Checking a proposed bound for an Ising model with transverse fields on some sites on a tetrahedron

Each site has a spin ½ with Pauli matrices X, Y, Z, and a string is a product of these. A bound on the lowest eigenvalue E₀ is claimed by adding the numbered lines. Is the proof sound, and is the claim true?
  (a) H = −Z₁Z₂ − Z₁Z₃ − Z₁Z₄ − Z₂Z₃ − Z₂Z₄ − Z₃Z₄ − 4X₁ − 2X₃
    (1) −4X₁ − Z₁Z₂ − Z₁Z₄ ≥ −3√2, as these anticommute
    (2) −2X₃ − Z₁Z₃ ≥ −√5, as these anticommute
    (3) −Z₂Z₃ ≥ −1
    (4) −Z₂Z₄ ≥ −1
    (5) −Z₃Z₄ ≥ −1
    Claim: E₀ ≥ −3 − 3√2 − √5
  (b) H = −4Z₁Z₂ − 4Z₁Z₃ − 4Z₁Z₄ − 4Z₂Z₃ − 4Z₂Z₄ − 4Z₃Z₄ − 2X₁ − 3X₂ − 3X₄
    (1) −2X₁ − 4Z₁Z₂ ≥ −2√5, as these anticommute
    (2) −3X₂ − 4Z₂Z₃ ≥ −5, as these anticommute
    (3) −4Z₁Z₃ ≥ −4
    (4) −3X₄ − 4Z₁Z₄ ≥ −5, as these anticommute
    (5) −4Z₂Z₄ ≥ −4
    (6) −4Z₃Z₄ ≥ −4
    Claim: E₀ ≥ −22 − 2√5
  (c) H = −Z₁Z₂ − Z₁Z₃ − Z₁Z₄ − Z₂Z₃ − Z₂Z₄ − Z₃Z₄ − X₁ − 3X₂ − 2X₄
    (1) −X₁ − Z₁Z₂ ≥ −√2, as these anticommute
    (2) −Z₂Z₃ ≥ −1
    (3) −Z₁Z₃ ≥ −1
    (4) −2X₄ − Z₁Z₄ ≥ −√5, as these anticommute
    (5) −Z₂Z₄ ≥ −1
    (6) −Z₃Z₄ ≥ −1
    Claim: E₀ ≥ −4 − √2 − √5

Proved bounds are rounded outwards (lower ones down, upper ones up). Percentages come from the rounded numbers as printed.

(a) Line by line:
(1) Z₁Z₂ and Z₁Z₄ commute, and leave the cross term 2(−Z₁Z₂)(−Z₁Z₄) = 2Z₂Z₄. The square is 18 + 2Z₂Z₄, so the minimum is −2√5, not −3√2.
(2) (−2X₃ − Z₁Z₃)² = 5, so the minimum is −√5.
(3) (−Z₂Z₃)² = 1, so the minimum is −1.
(4) (−Z₂Z₄)² = 1, so the minimum is −1.
(5) (−Z₃Z₄)² = 1, so the minimum is −1.
The left sides add up to H. With line (1) corrected, the argument proves only E₀ ≥ −2√5 − √5 − 1 − 1 − 1 = −3 − 3√5 ≥ −9.7083, against the claimed −3 − 3√2 − √5 ≈ −9.4787.

For an upper bound, take these blocks side by side (unnormalized, with Z = 1 on ↑):
  2|↑↑⟩ + |↓↑⟩ on sites 1 and 2, with ⟨X₁⟩ = 4/5, ⟨Z₁⟩ = ⟨Z₁Z₂⟩ = 3/5, ⟨Z₂⟩ = 1
  3|↑↑⟩ + |↓↑⟩ on sites 3 and 4, with ⟨X₃⟩ = 3/5, ⟨Z₃⟩ = ⟨Z₃Z₄⟩ = 4/5, ⟨Z₄⟩ = 1
A term's mean is the product of its parts' means in the blocks. This gives ⟨H⟩ = −3/5 − (3/5)·(4/5) − 3/5 − 4/5 − 1 − 4/5 − 4·(4/5) − 2·(3/5) = −8.68. That does not contradict the claim.

On any set of mutually anticommuting strings P, Σ⟨P⟩² ≤ 1, because the operator Σ⟨P⟩P has the mean Σ⟨P⟩² and squares to that same number. These inequalities can be added with weights. The weighted sets
  5 × {Z₁Z₂, X₁}
  5 × {Z₁Z₃, X₁}
  4 × {Z₂Z₃, X₃}
  5 × {Z₁Z₄, X₁}
  3 × {Z₂Z₄}
  4 × {Z₃Z₄, X₃}
add up to 5⟨Z₁Z₂⟩² + 5⟨Z₁Z₃⟩² + 5⟨Z₁Z₄⟩² + 4⟨Z₂Z₃⟩² + 3⟨Z₂Z₄⟩² + 4⟨Z₃Z₄⟩² + 15⟨X₁⟩² + 8⟨X₃⟩² ≤ 26. By Cauchy–Schwarz, with each squared coupling divided by its coefficient in that sum,
  ⟨H⟩² ≤ 26·(1/5 + 1/5 + 1/5 + 1/4 + 1/3 + 1/4 + 16/15 + 4/8) = 78,
so E₀ ≥ −√78 ≥ −8.8318. The claim is true, though its proof was not sound.

Hence −8.8318 ≤ E₀ ≤ −8.68, a gap of 1.7% of the trial energy's depth below the spectrum's mean (at 0). Numerically (uncertified) E₀ ≈ −8.7010, so the lower bound has 86% of the slack.

(b) Line by line:
(1) (−2X₁ − 4Z₁Z₂)² = 20, so the minimum is −2√5.
(2) (−3X₂ − 4Z₂Z₃)² = 25, so the minimum is −5.
(3) (−4Z₁Z₃)² = 16, so the minimum is −4.
(4) (−3X₄ − 4Z₁Z₄)² = 25, so the minimum is −5.
(5) (−4Z₂Z₄)² = 16, so the minimum is −4.
(6) (−4Z₃Z₄)² = 16, so the minimum is −4.
The left sides add up to H. So the proof is sound, and E₀ ≥ −22 − 2√5 ≥ −26.4722.

For an upper bound, take these blocks side by side:
  7|↑↑⟩ + |↑↓⟩ + |↓↑⟩ on sites 1 and 2, with ⟨X₁⟩ = ⟨X₂⟩ = 14/51, ⟨Z₁⟩ = ⟨Z₂⟩ = 49/51, ⟨Z₁Z₂⟩ = 47/51
  7|↑↑⟩ + |↑↓⟩ on sites 3 and 4, with ⟨Z₃⟩ = 1, ⟨X₄⟩ = 7/25, ⟨Z₄⟩ = ⟨Z₃Z₄⟩ = 24/25
This gives ⟨H⟩ = −4·(47/51) − 4·(49/51) − 4·(49/51)·(24/25) − 4·(49/51) − 4·(49/51)·(24/25) − 4·(24/25) − 2·(14/51) − 3·(14/51) − 3·(7/25) = −1265/51 ≤ −24.8039.

Hence −26.4722 ≤ E₀ ≤ −24.8039, a gap of 6.7% of the trial energy's depth below the spectrum's mean (at 0). Numerically E₀ ≈ −24.9148, so the lower bound has 93% of the slack.

(c) Line by line:
(1) (−X₁ − Z₁Z₂)² = 2, so the minimum is −√2.
(2) (−Z₂Z₃)² = 1, so the minimum is −1.
(3) (−Z₁Z₃)² = 1, so the minimum is −1.
(4) (−2X₄ − Z₁Z₄)² = 5, so the minimum is −√5.
(5) (−Z₂Z₄)² = 1, so the minimum is −1.
(6) (−Z₃Z₄)² = 1, so the minimum is −1.
The left sides add up to H − (−3X₂), not to H. With the missing term bounded by its size, the argument proves only E₀ ≥ −√2 − 1 − 1 − √5 − 1 − 1 − 3 = −7 − √2 − √5 ≥ −10.6503, against the claimed −4 − √2 − √5 ≈ −7.6503.

For an upper bound, take these blocks side by side:
  5|↑↑⟩ + |↓↑⟩ on sites 1 and 3, with ⟨X₁⟩ = 5/13, ⟨Z₁⟩ = ⟨Z₁Z₃⟩ = 12/13, ⟨Z₃⟩ = 1
  7|↑↑⟩ + 2|↑↓⟩ + 3|↓↑⟩ + |↓↓⟩ on sites 2 and 4, with ⟨X₂⟩ = 46/63, ⟨Z₂⟩ = 43/63, ⟨X₄⟩ = 34/63, ⟨Z₄⟩ = 53/63, ⟨Z₂Z₄⟩ = 37/63
This gives ⟨H⟩ = −(12/13)·(43/63) − 12/13 − (12/13)·(53/63) − 43/63 − 37/63 − 53/63 − 5/13 − 3·(46/63) − 2·(34/63) = −170/21 ≤ −8.0952. That is below the claimed bound, so the claim is false.

Hence −10.6503 ≤ E₀ ≤ −8.0952, a gap of 32% of the trial energy's depth below the spectrum's mean (at 0). Numerically E₀ ≈ −8.1342, so the lower bound has 98% of the slack.